21 free fermions in a polyomino of 15 squares

· · A B · ·
· C D E · ·
F G H I J K
L · M · N ·
O · · · · ·

A to O are unit squares. Spinless fermions fill the lowest 21 levels λₙ of the continuum −∇² in their union, which has hard walls. Bound each level and the total energy. Do these levels obey Pólya's conjecture?

Bounds are rounded outwards (lower ones down, upper ones up), and the levels' ratios to Pólya's bound are rounded down. Gaps and percentages come from the printed bounds.

With area 15, the Li–Yau bound on the sum is 2π×21²/15 ≥ 184.7. Cutting the region into rectangles, and freeing each side that isn't entirely wall, lowers every level. A rectangle's levels are π² times the sum of (half-waves/length)² along x and y:

piece | size | hard on | levels/π²
ABDEHI | 2×3 | top | 0 + (1/6)² = 1/36; 0 + (1/2)² = 1/4; (1/2)² + (1/6)² = 5/18; (1/2)² + (1/2)² = 1/2; 0 + (5/6)² = 25/36; (1/2)² + (5/6)² = 17/18; 1 + (1/6)² = 37/36; 1 + (1/2)² = 5/4; 0 + (7/6)² = 49/36; (1/2)² + (7/6)² = 29/18; 1 + (5/6)² = 61/36; too high: 0 + (3/2)² = 9/4
CG | 1×2 | bottom, top | 0 + (1/2)² = 1/4; 0 + 1 = 1; 1 + (1/2)² = 5/4; too high: 1 + 1 = 2
F | 1×1 | left, top | (1/2)² + (1/2)² = 1/2; too high: (1/2)² + (3/2)² = 5/2
JK | 2×1 | right, top | (1/4)² + (1/2)² = 5/16; (3/4)² + (1/2)² = 13/16; too high: (5/4)² + (1/2)² = 29/16
LO | 1×2 | left, right, bottom | 1 + (1/4)² = 17/16; 1 + (3/4)² = 25/16; too high: 1 + (5/4)² = 41/16
M, N | 1×1 | left, right, bottom | 1 + (1/2)² = 5/4; too high: 1 + (3/2)² = 13/4

Hard partitions raise every level:

piece | size | levels/π²
ABDEHI | 2×3 | (1/2)² + (1/3)² = 13/36; (1/2)² + (2/3)² = 25/36; 1 + (1/3)² = 10/9; (1/2)² + 1 = 5/4; 1 + (2/3)² = 13/9; 1 + 1 = 2; (1/2)² + (4/3)² = 73/36; (3/2)² + (1/3)² = 85/36; (3/2)² + (2/3)² = 97/36; 1 + (4/3)² = 25/9; (1/2)² + (5/3)² = 109/36; too high: (3/2)² + 1 = 13/4
CG, JN | 1×2 | 1 + (1/2)² = 5/4; 1 + 1 = 2; too high: 1 + (3/2)² = 13/4
FLO | 1×3 | 1 + (1/3)² = 10/9; 1 + (2/3)² = 13/9; 1 + 1 = 2; 1 + (4/3)² = 25/9; too high: 1 + (5/3)² = 34/9
K, M | 1×1 | 1 + 1 = 2; too high: 1 + 2² = 5

Crouzeix–Raviart levels μₙ on triangles of diameter at most h give 1/λₙ ≤ 1/μₙ + (0.1893h)² (Liu). This proves λ₂₇ ≥ 31.3, which lets the Lehmann–Goerisch method turn 26 piecewise polynomial Ritz functions into lower bounds. Level by level, there are four lower bounds and two upper ones:

n | ≥ cut | ≥ enclosing 6×5 box | ≥ Liu | ≥ Lehmann | ≤ Ritz | ≤ partitioned
1 | 0.27 | 0.66 | 2.49 | 2.5176 | 2.5177 | 3.57
2 | 2.46 | 1.49 | 5.16 | 5.2144 | 5.2146 | 6.86
3 | 2.46 | 1.85 | 6.27 | 6.3752 | 6.3753 | 10.97
4 | 2.74 | 2.67 | 8.02 | 8.1866 | 8.1867 | 10.97
5 | 3.08 | 2.86 | 8.90 | 9.0565 | 9.0566 | 12.34
6 | 4.93 | 3.82 | 9.58 | 9.7336 | 9.7338 | 12.34
7 | 4.93 | 4.04 | 10.67 | 10.8003 | 10.8005 | 12.34
8 | 6.85 | 4.64 | 12.09 | 12.2760 | 12.2762 | 14.26
9 | 8.01 | 4.78 | 12.43 | 12.5912 | 12.5914 | 14.26
10 | 9.32 | 5.96 | 14.33 | 14.5601 | 14.5602 | 19.74
11 | 9.86 | 6.02 | 14.52 | 14.7437 | 14.7438 | 19.74
12 | 10.14 | 6.59 | 14.64 | 14.8732 | 14.8733 | 19.74
13 | 10.48 | 7.24 | 16.10 | 16.4025 | 16.4027 | 19.74
14 | 12.33 | 7.41 | 17.32 | 17.6324 | 17.6325 | 19.74
15 | 12.33 | 7.93 | 19.11 | 19.4682 | 19.4685 | 19.74
16 | 12.33 | 8.43 | 19.23 | 19.5830 | 19.5833 | 20.02
17 | 12.33 | 8.78 | 19.35 | 19.7392 | 19.7393 | 23.31
18 | 13.43 | 10.14 | 21.84 | 22.3443 | 22.3453 | 26.60
19 | 15.42 | 10.26 | 23.18 | 23.7431 | 23.7442 | 27.42
20 | 15.90 | 10.40 | 23.51 | 24.0969 | 24.0982 | 27.42
21 | 16.72 | 10.70 | 25.67 | 26.3193 | 26.3226 | 29.89

Below, bracketing sums the cut and partitioned columns, and the finer Liu row and the last row sum theirs. The other rows are separate runs. Rows with a polynomial degree use Lehmann–Goerisch and Ritz, on meshes that are plain or graded towards the re-entrant corners. Liu's totals are compared with the last upper bound.

method | size | total ≥ | total ≤ | gap/upper | time
bracketing | 7 and 6 pieces | 186 | 372 | 50% | –
Liu, h = 0.50 | 334 edges | 242.3 | – | 22% | 80 ms
Liu, h = 0.13 | 5656 edges | 304.4 | – | 1.9% | 1.0 s
degree 2 | 95 functions | no bound, as Ritz value 26 is 37.65 | 346.2 | – | 10 ms
degree 3 | 232 functions | 292 | 313 | 6.7% | 50 ms
degree 3, graded | 1048 functions | 307.4 | 311.1 | 1.2% | 0.2 s
degree 5, graded | 5326 functions | 310.2573 | 310.2667 | 0.0030% | 0.8 s

Pólya's λₙ ≥ 4πn/15 holds for all 21: in order, the levels are at least 3.00, 3.11, 2.53, 2.44, 2.16, 1.93, 1.84, 1.83, 1.66, 1.73, 1.59, 1.47, 1.50, 1.50, 1.54, 1.46, 1.38, 1.48, 1.49, 1.43, 1.49 times as high. Summed, it would give 193.5, or 62% of the last upper bound.